Weighted clusters for the spin-1/2 Heisenberg model on the triakis triangular lattice, J = (1, 1)

Spins 1/2 sit on the infinite triakis triangular lattice (the dual of the tiling 3.12²). Its 2D cell has three sites (A, B1, B2), and A(1,0) is A shifted by (1,0) cells. Each cell's nine bonds form two symmetry classes:
class 1, J₁ = 1: A–A(1,0), A–A(0,1), A–A(1,−1) (making a connected net)
class 2, J₂ = 1: A–B1, A–B1(1,0), A–B1(0,1), A–B2, A–B2(−1,0), A–B2(0,−1) (making a connected net)
H = Σ J Sᵢ·Sⱼ counts each bond once, with ħ = 1. Bound the ground-state energy per site, e.

Bounds are rounded outwards (lower ones down, upper ones up). Gaps and percentages come from the printed numbers.

Let c₁, c₂ be the means of ⟨S·S⟩ over each class. Then e = c₁ + 2c₂. Adding angular momenta shows c₁ + 2c₂ ≥ −3/4 on a triangle (A, B1, A(0,−1)). Multiplying by 1 gives e ≥ −0.7500.

Any state bounds e from above. These repeat a unit along the given cell vectors, perhaps with commuting or disjoint gates on top, so that interval arithmetic can evaluate them on the infinite lattice.
optimized unit | repeated by | e ≤
six unentangled spins | (1,0) (1,−2) | −0.2916
six spins with 18 commuting gates exp(−iθSᶻSᶻ), one a bond, in local axes | (1,0) (1,−2) | −0.4480
one 15-site cluster | (2,−3) (1,1) | −0.4521
one 16-site and two 1-site clusters joined by three 4-site gates | (2,−2) (1,2) | −0.4762

For Anderson's cluster bound, spread one cell's total couplings, 3 for c₁ and 6 for c₂, over the matching terms in a cluster, to make an operator W. Averaged over its symmetry copies, ⟨W⟩ = 3e in the ground state, so e ≥ λ/3 for its lowest eigenvalue λ. The weights can be tuned, and other terms added with weights that cancel over equivalent places, since neither changes that average. These are six of 49 clusters tried with tuned weights, each the best trade-off of bound and simplicity in its size range, except V, picked as a weaker contrast:
I, B1 with its three neighbours and one further site: B1, A, A(−1,0), A(0,−1), B2(−1,−1)
II, A with seven of its twelve neighbours: A, A(−1,0), B1, B2(−1,0), A(0,−1), A(−1,1), B1(0,1), B2(0,−1)
III, a class-2 bond with nine of its eleven neighbours: A, B1, B2, A(−1,0), A(0,−1), B2(−1,0), B2(0,−1), A(1,−1), A(−1,1), B1(1,0), B1(0,1)
IV, A with its twelve neighbours: A, A(1,0), A(−1,0), A(0,1), A(0,−1), A(1,−1), A(−1,1), B1, B2, B1(1,0), B1(0,1), B2(−1,0), B2(0,−1)
V, B1 with its three neighbours and nine further sites: B1, A, A(−1,0), A(0,−1), A(1,−1), A(−1,1), A(−1,−1), A(1,0), A(0,1), A(−2,0), A(0,−2), A(−2,1), A(1,−2)
VI, A with its twelve neighbours and two further sites: A, A(−1,0), B1, B2(−1,0), A(0,−1), A(−1,1), A(1,0), A(0,1), A(1,−1), B2, B1(1,0), B1(0,1), B2(0,−1), B1(1,−1), B2(−1,1)

The table has certified lower bounds on e, with the number of free weights in brackets. The gap is from a row's best bound to the best trial state's energy, relative to that energy's magnitude, 0.4762.
cluster | sites | bonds by class | equal weights | tuned weights | added pair terms | added four-site terms | gap | seconds
I | 5 | 3+5 | −0.7670 | −0.6786 (3) | none free | −0.6786 (4) | 43% | <0.1
II | 8 | 5+10 | −0.6847 | −0.5893 (6) | −0.5879 (8) | −0.5755 (36) | 21% | 0.3
III | 11 | 7+14 | −0.6364 | −0.5472 (10) | −0.5400 (22) | not run | 13% | 0.8
IV | 13 | 12+18 | −0.5940 | −0.5228 (2) | none free | −0.5062 (10) | 6.3% | 2
V | 13 | 24+3 | −1.0048 | −0.7104 (4) | −0.7093 (9) | −0.6875 (152) | 44% | 42
VI | 15 | 12+22 | −0.6250 | −0.5212 (8) | −0.5155 (21) | not run | 8.3% | 13
On IV, tuned weights close 60% of the gap from −0.5940, added pair terms none and added four-site terms 14%. The 11 sites of III beat the 13 of V by 0.1475.

Number the sites of IV from 1 to 13. Each row's terms share its weight evenly.
for | terms | equal weight | mean in a ground state of that W | tuned weight
c₁ | 1–2, 1–3, 1–4, 1–5, 1–6, 1–7 | 1.5 | 0.072 | 2.53
c₁ | 2–4, 2–6, 3–5, 3–7, 4–7, 5–6 | 1.5 | 0.137 | 0.47
c₂ | 1–8, 1–9, 1–10, 1–11, 1–12, 1–13 | 2 | −0.214 | 3.75
c₂ | 2–9, 2–10, 3–8, 3–12, 4–9, 4–11, 5–8, 5–13, 6–10, 6–13, 7–11, 7–12 | 4 | −0.417 | 2.25
Equal weights let c₂ be −0.417 on 2–9 but −0.214 on the equivalent 1–8. Tuning gives these two terms the weights 0.19 and 0.63, and both means become −0.258 in a mixture of the tuned W's lowest states. For total Sᶻ = 1/2, 3/2, 5/2, 7/2, 9/2, W's lowest levels are −1.5690, −1.5690, −1.5690, −1.4439, −1.3064, and no other sector goes below the least of them. With these rounded weights, interval Cholesky factorization proves W ≥ −1.5691, so e ≥ −0.5231. The table's −0.5228 comes from a separate certificate, with the weights tuned to seven decimals.

The best lower bound is the table's entry for IV with added four-site terms, whose certificate isn't printed. So −0.5062 ≤ e ≤ −0.4762, which is 0.1846 to 0.2146 below the unentangled state's −0.2916.
uncertified mean | optimum of cluster IV | best trial state | difference × coefficient in e
c₁ | 0.0312 | 0.0979 | 0.0667
c₂ | −0.2687 | −0.2870 | −0.0366
The last column adds up to 0.0301, which differs from cluster IV's gap of 0.0300 owing to rounding.

Retuning cluster IV, without added terms, at other values of J₂ gives these bounds, beside its uncertified means:
J₂ | e ≥ | c₁ | c₂
0.25 | −0.2398 | −0.19 | −0.10
0.5 | −0.3099 | −0.14 | −0.17
0.75 | −0.4048 | −0.09 | −0.21
1.25 | −0.6600 | 0.06 | −0.29
1.5 | −0.8084 | 0.11 | −0.30
2 | −1.1229 | 0.16 | −0.32
Used as a trial state at another J₂, the original ground state has energy e + (2c₂)(J₂ − 1), which can't be below that row's bound. Since e ≤ −0.4762, J₂ = 2 gives c₂ ≥ (−1.1229 + 0.4762)/2 ≥ −0.324 and J₂ = 0.5 gives c₂ ≤ (−0.3099 + 0.4762)/(−1) ≤ −0.166.